Casimir bounds for spins 2 on a 2×3 grid

All 6 sites have spin s = 2. H = Σ J Sᵢ·Sⱼ over 7 bonds:
J = 1 on 1–2, 1–4, 2–3, 2–5, 3–6, 4–5, 5–6
Bound E₀, the lowest of its 15,625 energies, by splitting H into solvable pieces.

Bounds are rounded outwards (lower ones down, upper ones up). Gaps, the slack and its shares come from the printed numbers.

If H is a sum of pieces, E₀ is at least the sum of their lowest eigenvalues. S(A) sums the spins on the sites A, so S(A)² = Σ s(s+1) + 2Σ Sᵢ·Sⱼ. Two such spins of sizes a and b, coupled to c (written a ⊗ b → c), have S(A)·S(B) = [c(c+1) − a(a+1) − b(b+1)]/2. Images are under the 4 symmetries generated by (1 3)(4 6) and (1 4)(2 5)(3 6).

Minimizing each bond, E₀ ≥ −7×2×(2 + 1) = −42. That would need S₂·S(1,3,5) = −3×6 = −18, below its minimum −14.

A star is a site with some of its neighbours. A linear program shares the couplings among stars:
  0.5 S₂·S(1,3,5) ≥ −0.5×2×(6 + 1) = −7; likewise S₅·S(2,4,6)
  0.5 S₁·S(2,4) ≥ −0.5×2×(4 + 1) = −5; likewise S₃·S(2,6), S₄·S(1,5) and S₆·S(3,5)
Pairs in several pieces get their full J: 2×0.5 = 1 on 1–2, 1–4, 2–5 (and pairs equivalent by symmetry). So E₀ ≥ −2×7 − 4×5 = −34. Bicliques such as S(1,5)·S(2,4) gain nothing.

Any state's mean energy bounds E₀ from above. A collinear state with 2, 4, 6 down satisfies every bond and gives −7×4 = −28. In a coupled state Sᵢ acts as gᵢS(A) (projection theorem), with g = 1 at first. Joining A to B adds the energy K times the product S(A)·S(B), where K = Σ J gᵢgⱼ over the bonds between them:
  Align S(1,3,5) to 6: g = 1/3.
  Align S(2,4,6) to 6: g = 1/3.
  S(1,3,5) with S(2,4,6), 6 ⊗ 6 → 0: product (0 − 42 − 42)/2 = −42, K = 7×1×(1/3)×(1/3) = 7/9, energy −98/3.
So E₀ ≤ −98/3, with S = 0.

method | certified E₀ | relative gap to −33.321
7 bonds | ≥ −42.000 | 26%
+ 12 stars | ≥ −34.000 | 2.0%
+ 2 bicliques | ≥ −34.000 | 2.0%
+ mixtures of S(A)², S(B)², S(A)·S(B) (<0.1 s) | ≥ −34.000 | 2.0%
SDP, ⟨O†O⟩ ≥ 0 for O linear in the spins (6 moments, <0.1 s) | ≥ −42.001 | 26%
SDP, O quadratic (45 moments, <0.1 s) | ≥ −33.345 | 0.072%
collinear | ≤ −28.000 | 16%
coupled | ≤ −32.666 | 2.0%
diagonalization (blocks ≤ 295, <0.1 s) | −33.322 to −33.321 | 0

Uncertified ⟨Sᵢ·Sⱼ⟩, averaged over images, in the ground state (coupled state in brackets): −4.66 (−4.67) on 1–2, −5.09 (−4.67) on 1–4, −4.49 (−4.67) on 2–5. The last split's slack, −33.321 + 34 = 0.679, divides among its pieces by how far their means in that state (from unrounded correlations) exceed their minima:
piece | mean | minimum | share with images
0.5 S₁·S(2,4) | −4.8774 | −5 | 72%
0.5 S₂·S(1,3,5) | −6.906 | −7 | 28%

Diagonalization finds S = 0 for the ground state. It puts other total spins, led by 1, above −32.581, so at least 0.74 higher.